Closed-form bounds for a C₂₄H₁₆ hydrocarbon with five hexagons in the Hubbard model

The molecule is C₂₄H₁₆, with the SMILES C=C1C=C(C2=CC=CC=C2)C2=C3C1=CC1=CC=CC=C1C3=CC=C2. Its 24 carbons, numbered in that order, have one π orbital each, and the 28 bonds are 1–2–…–10, 11–12–…–24, 2–13, 4–11, 5–10, 11–24, 12–21 and 15–20. The Hamiltonian is H = −t Σ hᵢⱼ + U Σ nᵢ↑nᵢ↓, where hᵢⱼ = Σσ (c†ᵢσ cⱼσ + h.c.) hops along a bond. Here t = 1 and U = 4, so energies are in units of t.

We bracket E₀, the lowest energy of this finite lattice model with 24 π electrons, from the bond graph and its spectrum. Working figures are rounded, while bounds come from interval arithmetic.

Bounds are rounded outwards (lower ones down, upper ones up), and working figures to the nearest. Gaps and percentages come from the printed bounds, and a percentage after “at least” is rounded down.

The graph is bipartite, with the 12 atoms 1, 3, 5, 7, 9, 11, 13, 15, 17, 19, 21 and 23 on one sublattice and 12 on the other, so by Lieb's theorem the ground state has spin 0. Its adjacency matrix A has no zero eigenvalues, and the eigenvalues are ±x, where y = x² solves y¹² − 28y¹¹ + 337y¹⁰ − … + 100 = 0. So x = 2.5709, 2.2351, 1.9922, 1.8484, 1.5612, 1.2645, 1.2323, 1.0909, 1, 0.8294, 0.6933 and 0.3097. Dropping the repulsion gives E₀ ≥ −2Σx ≥ −33.256.

At half filling the repulsion equals 2Σ(nᵢ − 1)². Shared equally among each atom's bonds, it leaves 28 dimers, whose lowest states are singlets at w/2 − √(w²/4 + 4), with w the mean of 4/degree over the two ends.

degrees | bonds | w | energy ≥
1 and 3 | 1 | 8/3 | −1.0704
2 and 2 | 9 | 2 | −1.2361
2 and 3 | 10 | 5/3 | −1.3334
3 and 3 | 8 | 4/3 | −1.4416

These add up to −37.0621, worse than dropping the repulsion. Give each atom all of its repulsion and half of each hop. Its d neighbours act as one orbital with hopping √d/2, so that star's lowest energy is 1 − √(1 + d). With one of degree 1, 14 of degree 2 and nine of degree 3, E₀ ≥ −0.4143 − 14×0.7321 − 9×1.0000 = −19.6637.

Langer and Mattis's bound splits H − 24 by spin, into two copies of Tσ + Σsᵢ(nᵢσ − ½), where Tσ is one spin's hopping and sᵢ = 2nᵢ,−σ − 1 = ±1 is conserved. With s the diagonal matrix of those signs, each is at least −½tr√(A² + 1 − (As + sA)). Changing sign on one sublattice reverses only the last term, so by concavity it can be dropped:
E₀ ≥ 24 − tr√(A² + 1) ≈ 24 − 2(2.7585 + 2.4486 + 2.2291 + 2.1016 + 1.8540 + 1.6121 + 1.5870 + 1.4799 + 1.4142 + 1.2992 + 1.2168 + 1.0469) = −18.0958, and the certified bound is E₀ ≥ −18.096.

For upper bounds, let the two spins fill the negative levels of −A with opposite staggered potentials ±Δ. At Δ = 1.5, with ω = √(x² + Δ²), each eigenvalue ±x contributes −x²/ω to the hopping energy and Δ/ω to the total staggered moment.

x | eigenvalues | ω | x²/ω | Δ/ω
2.5709 | 2 | 2.9765 | 2.2206 | 0.5039
2.2351 | 2 | 2.6918 | 1.8559 | 0.5572
1.9922 | 2 | 2.4938 | 1.5915 | 0.6015
1.8484 | 2 | 2.3805 | 1.4352 | 0.6301
1.5612 | 2 | 2.1650 | 1.1258 | 0.6928
1.2645 | 2 | 1.9619 | 0.8150 | 0.7646
1.2323 | 2 | 1.9413 | 0.7822 | 0.7727
1.0909 | 2 | 1.8547 | 0.6416 | 0.8088
1.0000 | 2 | 1.8028 | 0.5547 | 0.8320
0.8294 | 2 | 1.7140 | 0.4013 | 0.8751
0.6933 | 2 | 1.6525 | 0.2909 | 0.9077
0.3097 | 2 | 1.5316 | 0.0626 | 0.9794

The hopping energy is −23.5546, and the moment per atom is m = 0.74382. Each atom's double occupancy is (1 − mᵢ²)/4, and uneven moments only lower the total, so this spin-density wave's repulsion is at most 24(1 − m²) ≈ 10.7216, and E₀ ≤ −12.833. A self-consistent unrestricted determinant reaches −12.887, with |n↑ − n↓| = 0.88 (1), 0.77 (3, 14, 16, 22, 24), 0.76 (6, 7, 8, 9, 10, 17, 18, 19, 23), 0.68 (4, 5, 11, 13, 20, 21) and 0.67 (2, 12, 15) on the atoms in brackets.

A product of singlets puts the six-electron ground state on the hexagons {5, 6, 7, 8, 9, 10}, {11, 12, 21, 22, 23, 24} and {15, 16, 17, 18, 19, 20} (at most −3.6687 each) and the two-electron one on 1–2, 3–4 and 13–14 (2 − √8 = −0.8284 each). The other seven bonds average to zero, so E₀ ≤ −13.491.

With the product of singlets, −18.096 ≤ E₀ ≤ −13.491, a gap of 34% of that state's binding energy from separate atoms. A matrix-product state of bond dimension 200 reaches −15.671, so at least 47% of that gap is on the upper side. Redoing the closed-form constructions at other U, with Δ retuned (to 0, the free determinant, for U ≤ 2), gives:

U | E₀ ≥ | ≤ spin-density wave | ≤ product of singlets | gap to the best of these
0.5 | −30.440 | −30.255 | −27.122 | 0.61%
1 | −27.968 | −27.255 | −24.487 | 2.6%
2 | −23.874 | −21.255 | −19.936 | 12%
8 | −11.751 | −6.834 | −7.560 | 55%
16 | −6.626 | −3.478 | −3.919 | 69%